Bound states of a network with five attractive vertices and one lead

The wires are AB, AC, AF, BD, BE, CH, DF, DH, EG, EH, GI of length 1. A half-infinite lead starts at F. A continuous ψ has the energy ∫ψ′² + Σαψ(vertex)², with α = −2 at B, C and I; α = −1 at E and G; α = 0 at D, F and H; α = 1 at A. Count the levels λ = −κ² below the continuum, and bound them.

Bounds on λ and κ are rounded outwards (lower ones down, upper ones up), and for the supersolution κ coth κℓ is rounded down and κ/sinh κℓ up. Percentages and factors come from the printed bounds, and are rounded up.

For given vertex values, named after the vertices, the least energy is approached with ψ linear on the wires and nearly constant on the leads:

4A² + B² + 3D² + 2E² + 2F² + G² + 3H² − I² − 2AB − 2AC − 2AF − 2BD − 2BE − 2CH − 2DF − 2DH − 2EG − 2EH − 2GI
= −(I + G)² + 2(G − E/2)² + (3/2)(E − 2B/3 − 2H/3)² + 2(F − A/2 − D/2)² + (7/2)(A − 2B/7 − 2C/7 − D/7)² + (1/21)(B − 6C − 24D − 14H)² − 2(C + 7D/2 + 5H/2)² − (1/2)(D − H)² + 6H².

With three negative squares, there are exactly three negative levels.

Cutting every wire at its midpoint lowers all levels, and forcing ψ = 0 at a vertex's neighbours raises the lowest. Either way, each attractive vertex is left at the centre of a star, whose κ solves one equation.

vertex | cut star | pinned star
B | κ[3 tanh(κ/2)] = 2, κ ≤ 1.223 | unbound: Σ1/ℓ = 3 ≥ 2
C | κ[2 tanh(κ/2)] = 2, κ ≤ 1.544 | unbound: Σ1/ℓ = 2 ≥ 2
E | κ[3 tanh(κ/2)] = 1, κ ≤ 0.84 | unbound: Σ1/ℓ = 3 ≥ 1
G | κ[2 tanh(κ/2)] = 1, κ ≤ 1.044 | unbound: Σ1/ℓ = 2 ≥ 1
I | κ[tanh(κ/2)] = 2, κ ≤ 2.4 | κ[coth(κ)] = 2, κ ≥ 1.91

So −5.76 ≤ λ₁ ≤ −3.64.

For given vertex values, the least energy plus κ²∫ψ² is a quadratic form. Its matrix Q has the diagonal α + κ×(leads) + Σκ coth κℓ and the off-diagonals −κ/sinh κℓ. At κ = 2.03, (κ coth κℓ, κ/sinh κℓ) is (2.101, 0.543) for ℓ = 1. Rounded down and applied to (1, 1, 1, 1, 1, 1, 4, 1, 22), Q gives

A: 7.303×1 − 0.543×(1 + 1 + 1) = 5.674
B: 4.303×1 − 0.543×(1 + 1 + 1) = 2.674
C: 2.202×1 − 0.543×(1 + 1) = 1.116
D: 6.303×1 − 0.543×(1 + 1 + 1) = 4.674
E: 5.303×1 − 0.543×(1 + 4 + 1) = 2.045
F: 6.232×1 − 0.543×(1 + 1) = 5.146
G: 3.202×4 − 0.543×(1 + 22) = 0.319
H: 6.303×1 − 0.543×(1 + 1 + 1) = 4.674
I: 0.101×22 − 0.543×4 = 0.05

Such a positive vector with no negative row (a supersolution) makes Q positive semidefinite, so λ₁ ≥ −4.1209. In general Q has one negative pivot for each level below −κ². Take the pivots from A to I.

At κ = 2.023 they are 7.29, 4.24, 2.15, 6.22, 5.21, 6.12, 3.13, 6.04, 0.00034, and at 2.022 the negative one is I's −0.00071, so −4.0926 ≤ λ₁ ≤ −4.0884.
At κ = 0.906 they are 4.78, 1.62, 0.343, 3.28, 2.21, 2.81, 1.17, −0.104, 0.160, and at 0.905 the negative ones are H's −0.13 and I's −0.10, so −0.8209 ≤ λ₂ ≤ −0.8190.
At κ = 0.149 they are 4.02, 0.775, −0.311, 2.07, 0.623, 1.40, −0.930, 5.76, 0.0060, and at 0.148 the negative ones are C's −0.31, G's −0.94 and I's −0.0031, so −0.02221 ≤ λ₃ ≤ −0.02190.

Against those upper bounds, κ² of the deepest cut stars overstates the binding energies by at most 41%, a factor of 3.0 and a factor of 69, and the supersolution, with κ set just above the numerical ground state's, overstates the first by at most 0.80%.

With R the inverse of the zero-energy form's matrix, changing one α by −1/Rᵥᵥ makes that form singular, and a level passes through zero.

vertex | α | Rᵥᵥ | the count becomes
A | 1 | 1/6 | 4 for α < −5
B | −2 | −43/3 | 2 for α ≥ −83/43 ≈ −1.93
C | −2 | −19 | 2 for α ≥ −37/19 ≈ −1.95
D | 0 | −11/6 | 2 for α ≥ 6/11 ≈ 0.545
E | −1 | −16/3 | 2 for α ≥ −13/16 ≈ −0.813
F | 0 | 0 | 3 for every α
G | −1 | −5/6 | 2 for α ≥ 1/5
H | 0 | 1/6 | 4 for α < −6
I | −2 | −11/6 | 2 for α ≥ −16/11 ≈ −1.45